A ladder of bounds on the lowest ¹Σg⁺, ³Σu⁺ and ¹Σu⁺ levels of two electrons on six charges 5/4 (line, R = 1.5 bohr)

Two electrons move in the continuum around fixed point charges: X(1), X(2), X(3), X(4), X(5) and X(6) lie on a line in that order, with spacing R, where R = 1.5. In atomic units Ĥ = h₁ + h₂ + 1/r₁₂, with h = −∇²/2 − (5/4)/r_X(1) − (5/4)/r_X(2) − (5/4)/r_X(3) − (5/4)/r_X(4) − (5/4)/r_X(5) − (5/4)/r_X(6). Energies omit the Coulomb energy among the centres, 5·(25/16)/1.5 + 4·(25/16)/3 + 3·(25/16)/4.5 + 2·(25/16)/6 + (25/16)/7.5 = 9.0625. The point group is D∞h, of whose rotations about the z axis only multiples of 45° are used to sort the states. In each of the sectors ¹Σg⁺ (totally symmetric), ³Σu⁺ (transforming like z) and ¹Σu⁺, the levels are E₀ ≤ E₁ ≤ …, with each multiplet counted once. Enclose E₀.

Bounds are rounded outwards (lower ones and ρ down, upper ones up). Percentage gaps come from the printed numbers.

The simplest bound unites the centres. With the hydrogen-like g_A = −∇²/2 − 7.5/r_A, h = (1/6)g_X(1) + (1/6)g_X(2) + (1/6)g_X(3) + (1/6)g_X(4) + (1/6)g_X(5) + (1/6)g_X(6), so dropping the repulsion and filling each g's shells gives at least −56.25 for singlets (1s²) and −35.15625 for triplets (1s 2s). The states of h below −1.29 are counted by the eigenvalues above 1 of its Birman–Schwinger kernel. Expanding that in 2310 Sturmians, with a bound on the rest, shows that eigenvalue number 24 is at most 0.981, so there are only 23: 5×σg + 4×σu + 3×πu + 2×πg + δg + δu. Gaussian orbitals |i⟩ approximate those, and 3×σg + 2×σu + πg + πu more allow for correlation. Bounds on their residuals prove h ≥ Σ eᵢ|i⟩⟨i| − 1.29(1 − P), where P projects on all 32. These are the main ones used below, with their radius about the centre of charge, their mean inverse distance from each kind of centre (which shows where they sit) and their e:

orbital | √⟨r²⟩ | ⟨1/r_X(1)⟩ | ⟨1/r_X(2)⟩ | ⟨1/r_X(3)⟩ | e
1σg | 1.49 | 0.30 | 0.57 | 1.01 | −3.709
1σu | 2.25 | 0.39 | 0.77 | 0.66 | −3.399
2σg | 2.69 | 0.51 | 0.70 | 0.56 | −3.051
2σu | 2.94 | 0.59 | 0.50 | 0.64 | −2.668

¹Σg⁺ has 8·9/2 (σg⊗σg) + 6·7/2 (σu⊗σu) + 4·5/2 (πu⊗πu) + 3·4/2 (πg⊗πg) + 1·2/2 (δg⊗δg) + 1·2/2 (δu⊗δu) = 75 configurations. ³Σu⁺ has 8·6 (σg⊗σu) + 4·3 (πu⊗πg) + 1·1 (δg⊗δu) = 61 configurations. ¹Σu⁺ has 8·6 (σg⊗σu) + 4·3 (πu⊗πg) + 1·1 (δg⊗δu) = 61 configurations. Without repulsion a configuration has its bare energy, the sum of its e. A state with an electron outside P is only known to lie above −3.709 − 1.29 = −4.999, a ceiling on every bound from these orbitals. Bazley's projection restores part of the repulsion: by Cauchy–Schwarz, 1/r₁₂ is at least the operator that is (Q r₁₂ Q)⁻¹ on a set Q of configurations and 0 elsewhere, so that replacement lowers every level.

Alone in Q, a configuration is lifted by 1/⟨r₁₂⟩, which is less than its true ⟨1/r₁₂⟩, while the others stay at their bare energies. The lowest few are:

sector | configuration | bare | ⟨r₁₂⟩ | bare + 1/⟨r₁₂⟩ | ⟨1/r₁₂⟩
¹Σg⁺ | (1σg)² | −3.709 − 3.709 = −7.418 | 1.877 | −6.89 | 0.737
¹Σg⁺ | (1σu)² | −3.399 − 3.399 = −6.798 | 2.754 | −6.43 | 0.583
¹Σg⁺ | 1σg 2σg | −3.709 − 3.051 = −6.760 | 2.642 | −6.38 | 0.612
¹Σg⁺ | (2σg)² | −3.051 − 3.051 = −6.102 | 3.264 | −5.80 | 0.520
³Σu⁺ | 1σg 1σu | −3.709 − 3.399 = −7.108 | 3.036 | −6.78 | 0.385
³Σu⁺ | 1σu 2σg | −3.399 − 3.051 = −6.450 | 3.859 | −6.19 | 0.346
³Σu⁺ | 1σg 2σu | −3.709 − 2.668 = −6.377 | 3.003 | −6.04 | 0.414
³Σu⁺ | 2σg 2σu | −3.051 − 2.668 = −5.719 | 4.377 | −5.49 | 0.322
¹Σu⁺ | 1σg 1σu | −3.709 − 3.399 = −7.108 | 1.809 | −6.56 | 0.758
¹Σu⁺ | 1σu 2σg | −3.399 − 3.051 = −6.450 | 2.219 | −6.00 | 0.696
¹Σu⁺ | 1σg 2σu | −3.709 − 2.668 = −6.377 | 2.888 | −6.03 | 0.584
¹Σu⁺ | 2σg 2σu | −3.051 − 2.668 = −5.719 | 2.476 | −5.32 | 0.626

With Q made of all configurations of the lowest orbitals (59 s in all), each sector's first two levels are bounded as follows:

orbitals | size of Q in ¹Σg⁺ | E₀ ≥ | E₁ ≥ | size of Q in ³Σu⁺ | E₀ ≥ | E₁ ≥ | size of Q in ¹Σu⁺ | E₀ ≥ | E₁ ≥
1 | 1 | −6.886 | −6.798 | 0 | −7.108 | −6.450 | 0 | −7.108 | −6.450
2 | 2 | −6.879 | −6.760 | 1 | −6.779 | −6.450 | 1 | −6.556 | −6.450
3 | 4 | −6.870 | −6.409 | 2 | −6.765 | −6.377 | 2 | −6.551 | −6.377
4 | 6 | −6.868 | −6.390 | 4 | −6.759 | −6.143 | 4 | −6.536 | −6.032
7 | 10 | −6.864 | −6.383 | 6 | −6.758 | −6.135 | 6 | −6.534 | −6.012
11 | 18 | −6.858 | −6.376 | 13 | −6.756 | −6.132 | 13 | −6.526 | −5.998
23 | 36 | −6.856 | −6.371 | 27 | −6.756 | −6.131 | 27 | −6.521 | −5.993
26 | 54 | −6.852 | −6.367 | 42 | −6.755 | −6.129 | 42 | −6.518 | −5.987
32 | 75 | −6.851 | −6.362 | 61 | −6.754 | −6.127 | 61 | −6.513 | −5.981

For a normalized ψ of K symmetrized correlated Gaussians, λ = ⟨Ĥ⟩ is an upper bound and r = (Ĥ − λ)ψ is the residual. If λ < ρ ≤ E₁, then (Ĥ − E₀)(Ĥ − ρ) ≥ 0, which gives Temple's E₀ ≥ λ − ‖r‖²/(ρ − λ). Even with half its kinetic energy, h is certified to stay above −5.4. So with T the electrons' kinetic energy and any s > 0, Ĥ + c ≥ (T + s)/2 for c = 10.8 + s/2. Dividing the product by Ĥ + c discounts the residual's short wavelengths, and gives the weighted bound E₀ ≥ λ − μ(ρ + c)/(ρ − λ) for a certified μ ≥ 2⟨r|(T + s)⁻¹|r⟩. Both norms are rounded up far enough to cover the rounding of λ.

¹Σg⁺ has ρ = −6.362, s = 2 and c = 11.8:

K | λ | ‖r‖² | μ | Temple's bound | weighted bound | seconds
4 | −6.732 | 2.12 | 0.166 | −12.47 | −9.172 | 0.2
8 | −6.789 | 1.53 | 0.0770 | −10.38 | −7.770 | 0.5
16 | −6.821 | 1.19 | 0.0295 | −9.42 | −7.171 | 1.2
32 | −6.8327 | 0.737 | 0.00735 | −8.40 | −6.9177 | 2.8
64 | −6.8354 | 0.336 | 0.00126 | −7.546 | −6.8499 | 7.8
128 | −6.83582 | 0.139 | 0.000152 | −7.130 | −6.83757 | 32
256 | −6.835876 | 0.0504 | 1.28×10⁻⁵ | −6.943 | −6.836023 | 130

In the last row ρ − λ = 0.473876, so the weighted bound subtracts 1.28×10⁻⁵·5.438/0.473876 ≤ 0.000147.

³Σu⁺ has ρ = −6.127, s = 2 and c = 11.8:

K | λ | ‖r‖² | μ | Temple's bound | weighted bound | seconds
4 | −6.655 | 2.11 | 0.148 | −10.66 | −8.246 | 0.3
8 | −6.710 | 1.57 | 0.0659 | −9.41 | −7.352 | 0.7
16 | −6.738 | 1.12 | 0.0234 | −8.58 | −6.956 | 1.6
32 | −6.7466 | 0.560 | 0.00523 | −7.651 | −6.7945 | 3.9
64 | −6.74864 | 0.307 | 0.000875 | −7.243 | −6.75663 | 11
128 | −6.748958 | 0.113 | 9.83×10⁻⁵ | −6.931 | −6.749855 | 30
256 | −6.7489908 | 0.0428 | 8.83×10⁻⁶ | −6.8179 | −6.7490714 | 120

In the last row ρ − λ = 0.6219908, so the weighted bound subtracts 8.83×10⁻⁶·5.673/0.6219908 ≤ 0.0000806.

¹Σu⁺ has ρ = −5.981, s = 2 and c = 11.8:

K | λ | ‖r‖² | μ | Temple's bound | weighted bound | seconds
4 | −6.360 | 2.19 | 0.192 | −12.14 | −9.308 | 0.2
8 | −6.439 | 1.78 | 0.0977 | −10.33 | −7.681 | 0.6
16 | −6.477 | 1.35 | 0.0358 | −9.20 | −6.898 | 1.3
32 | −6.490 | 0.776 | 0.00914 | −8.02 | −6.595 | 3.5
64 | −6.4936 | 0.381 | 0.00170 | −7.237 | −6.5129 | 9.7
128 | −6.49425 | 0.157 | 0.000184 | −6.801 | −6.49634 | 32
256 | −6.494321 | 0.0661 | 1.77×10⁻⁵ | −6.624 | −6.494522 | 120

In the last row ρ − λ = 0.513321, so the weighted bound subtracts 1.77×10⁻⁵·5.819/0.513321 ≤ 0.000201.

Here are the lower bounds together. In brackets is each one's gap to the best upper bound, relative to the ionization energy (the ion's ground energy, from a separate trial function, less this level's upper bound: −3.708 + 6.835 = 3.127 for ¹Σg⁺, −3.708 + 6.748 = 3.040 for ³Σu⁺, −3.708 + 6.494 = 2.786 for ¹Σu⁺).

method | ¹Σg⁺ | ³Σu⁺ | ¹Σu⁺
united centres | −56.25 (1580%) | −35.157 (934%) | −56.25 (1786%)
bare | −7.418 (19%) | −7.108 (12%) | −7.108 (22%)
Bazley, one configuration | −6.886 (1.6%) | −6.779 (0.99%) | −6.556 (2.2%)
Bazley, 32 orbitals | −6.851 (0.48%) | −6.754 (0.16%) | −6.513 (0.67%)
Temple | −6.943 (3.4%) | −6.8179 (2.3%) | −6.624 (4.7%)
weighted | −6.836023 (0.0047%) | −6.7490714 (0.0027%) | −6.494522 (0.0072%)
E₀ ∈ | [−6.836023, −6.835876] | [−6.7490714, −6.7489908] | [−6.494522, −6.494321]

³Σu⁺ − ¹Σg⁺ is in [0.0868046, 0.0870322], and the first row whose bound on ³Σu⁺ proves that order is "Bazley, one configuration". ¹Σu⁺ − ¹Σg⁺ is in [0.341354, 0.341702], and the first row whose bound on ¹Σu⁺ proves that order is "Bazley, one configuration". Adding 9.0625 for the centres puts ¹Σg⁺ above 2.226, at least 3.788 above separated centres with one 1s electron on a charge 5/4 and one 1s electron on another charge 5/4 (−25/32 − 25/32 = −1.5625). Adding 9.0625 for the centres puts ³Σu⁺ above 2.313, at least 3.875 above separated centres with one 1s electron on a charge 5/4 and one 1s electron on another charge 5/4. The lowest triplet is ³Σu⁺, as the same methods give ³Σg⁺ ≥ −6.389, ³Πu ≥ −5.565, ³Πg ≥ −5.375 and at least −4.999 in every other sector. The last trial functions have these means, which are not bounds (Σ runs over the electrons, and equivalent centres are averaged):

state | kinetic energy | r₁₂ | 1/r₁₂ | Σ1/r_X(1) | Σ1/r_X(2) | Σ1/r_X(3)
¹Σg⁺ | 1.905 | 2.87 | 0.447 | 0.682 | 1.292 | 1.702
³Σu⁺ | 2.083 | 3.46 | 0.330 | 0.743 | 1.398 | 1.524
¹Σu⁺ | 2.066 | 2.66 | 0.484 | 0.776 | 1.266 | 1.576